Ground-state phase diagram of the Ising model on the oblique lattice

The infinite oblique lattice consists of the integer points (x, y), with metric R² = 3x² + 2xy + 4y². Each site has a spin σ = ±1, and H = Σ J σᵢσⱼ, counting each pair once, with couplings labelled by symmetry class.

class | R² | example | pairs per site
1 | 3 | (0,0) to (1,0) | 1
2 | 4 | (0,0) to (0,1) | 1
3 | 5 | (1,0) to (0,1) | 1
9 | 23 | (0,0) to (1,2) | 1

Bound the ground-state energy per site, E₀, for all real J₁, J₂, J₃ and J₉.

With spatial averages C = ⟨σᵢσⱼ⟩, the energy per site is E = J₁C₁ + J₂C₂ + J₃C₃ + J₉C₉. An inequality that holds in every state of a small cluster can be averaged over all the cluster's symmetry images. That makes it a linear constraint on these moments in any configuration, periodic or not. Below, a, b, c, … are the values on a cluster's sites, in order, and brackets give the classes of their pairs.

On the triangle a (0,0), b (1,0), c (0,1) [ab in class 1; ac in 2; bc in 3], ⟨(b+c−a)²⟩ = 3 − 2C₁ − 2C₂ + 2C₃ ≥ 1, as the sum is odd, so L₁ = 1 − C₁ − C₂ + C₃ ≥ 0.
On the sites of L₁, (a−b+c)² ≥ 1 gives L₂ = 1 − C₁ + C₂ − C₃ ≥ 0.
On the sites of L₁, (a+b−c)² ≥ 1 gives L₃ = 1 + C₁ − C₂ − C₃ ≥ 0.
On the sites of L₁, (a+b+c)² ≥ 1 gives L₄ = 1 + C₁ + C₂ + C₃ ≥ 0.
On the 4-site cluster a (−1,0), b (0,0), c (0,1), d (0,2) [ab in 1; bc, cd in 2; da in 9], one of a = b, b = c, c = d, d ≠ a must fail. Their failure rates obey (1 − C₁)/2 + 2(1 − C₂)/2 + (1 + C₉)/2 ≥ 1, or L₅ = 2 − C₁ − 2C₂ + C₉ ≥ 0.
On the parallelogram a (1,0), b (0,0), c (0,−1), d (1,1) [ab in 1; bc, da in 2; cd in 9], one of a = b, b ≠ c, c ≠ d, d ≠ a must fail. Their failure rates obey (1 − C₁)/2 + 2(1 + C₂)/2 + (1 + C₉)/2 ≥ 1, or L₆ = 2 − C₁ + 2C₂ + C₉ ≥ 0.
On the parallelogram a (0,0), b (0,−1), c (1,1), d (1,0) [da in 1; ab, cd in 2; bc in 9], one of a = b, b = c, c = d, d ≠ a must fail. Their failure rates obey 2(1 − C₂)/2 + (1 − C₉)/2 + (1 + C₁)/2 ≥ 1, or L₇ = 2 + C₁ − 2C₂ − C₉ ≥ 0.
On a (−1,0), b (0,2), c (0,1), d (0,0) [da in 1; bc, cd in 2; ab in 9], one of a = b, b ≠ c, c ≠ d, d ≠ a must fail. Their failure rates obey (1 − C₉)/2 + 2(1 + C₂)/2 + (1 + C₁)/2 ≥ 1, or L₈ = 2 + C₁ + 2C₂ − C₉ ≥ 0.

These, with the obvious 1 + C₉ ≥ 0 and 1 − C₉ ≥ 0, enclose a polytope with 10 vertices. As E is linear, its least value at a vertex bounds E₀ from below.

vertex | k with Lₖ = 0 | C₁ | C₂ | C₃ | C₉ | E
I | 1, 2, 3, 5, 7 | 1 | 1 | 1 | 1 | J₁ + J₂ + J₃ + J₉
II | 1, 2, 4, 6, 8 | 1 | −1 | −1 | 1 | J₁ − J₂ − J₃ + J₉
III | 1, 3, 4, 5, 7 | −1 | 1 | −1 | −1 | J₂ − J₁ − J₃ − J₉
IV | 2, 3, 4, 6, 8 | −1 | −1 | 1 | −1 | J₃ − J₁ − J₂ − J₉
V | 2, 3, 8 | −1/3 | −1/3 | 1 | 1 | (3J₃ + 3J₉ − J₁ − J₂)/3
VI | 1, 2, 5, 6 | 1 | 0 | 0 | −1 | J₁ − J₉
VII | 3, 4, 7, 8 | −1 | 0 | 0 | 1 | J₉ − J₁
VIII | 2, 3, 5 | 1/3 | 1/3 | 1 | −1 | (J₁ + J₂ + 3J₃ − 3J₉)/3
IX | 1, 4, 6 | 1/3 | −1/3 | −1 | −1 | (J₁ − J₂ − 3J₃ − 3J₉)/3
X | 1, 4, 7 | −1/3 | 1/3 | −1 | 1 | (J₂ + 3J₉ − J₁ − 3J₃)/3

Periodic structures realize these:
I: σ = +1 everywhere.
II: σ = −1 only where y ≡ 0 mod 2 (2-site cell).
III: σ = −1 only where x ≡ 0 mod 2 (2-site cell).
IV: σ = −1 only where x + y ≡ 0 mod 2 (2-site cell).
V: σ = −1 only where x + y ≡ 0 mod 3 (3-site cell).
VI: σ = −1 only where y ≡ 0, 1 mod 4 (4-site cell).
VII: σ = −1 only where 2x + y ≡ 0, 1 mod 4 (4-site cell).
VIII: σ = −1 only where x + y ≡ 0, 1, 2 mod 6 (6-site cell).
IX: σ = −1 only where x − 2y ≡ 0, 1, 2 mod 6 (6-site cell).
X: σ = −1 only where 2x − y ≡ 0, 1, 2 mod 6 (6-site cell).

As all 10 are realized, the bound is always exact. A realized vertex is a ground state wherever no adjacent vertex (in brackets) is lower, for example:
VIII: J₁ + J₂ + 3J₉ ≥ 0 (I), J₂ ≥ 2J₁ + 3J₃ (III), J₁ + J₂ ≤ 0 (IV), 2J₁ ≥ J₂ + 3J₃ (VI).
IX: J₁ + 3J₉ ≥ J₂ (II), J₂ ≥ J₁ (III), 3J₃ ≥ 2J₁ + J₂ (IV), 2J₁ + J₂ + 3J₃ ≥ 0 (VI).
X: 2J₁ + J₂ + 3J₃ ≥ 0 (I), J₁ ≥ J₂ (II), J₂ ≥ J₁ + 3J₉ (III), 3J₃ ≥ 2J₁ + J₂ (VII).

The last table starts from the box in which each moment has its own range, and admits the Lₖ by cluster size. It counts the region's vertices and those that a structure realizes. The searches whose results were kept took 0.4 s.

inequalities | vertices | realized | relative volume
none | 16 | 4 | 3.60
up to 3 sites | 8 | 4 | 1.20
up to 4 sites | 10 | 10 | 1.00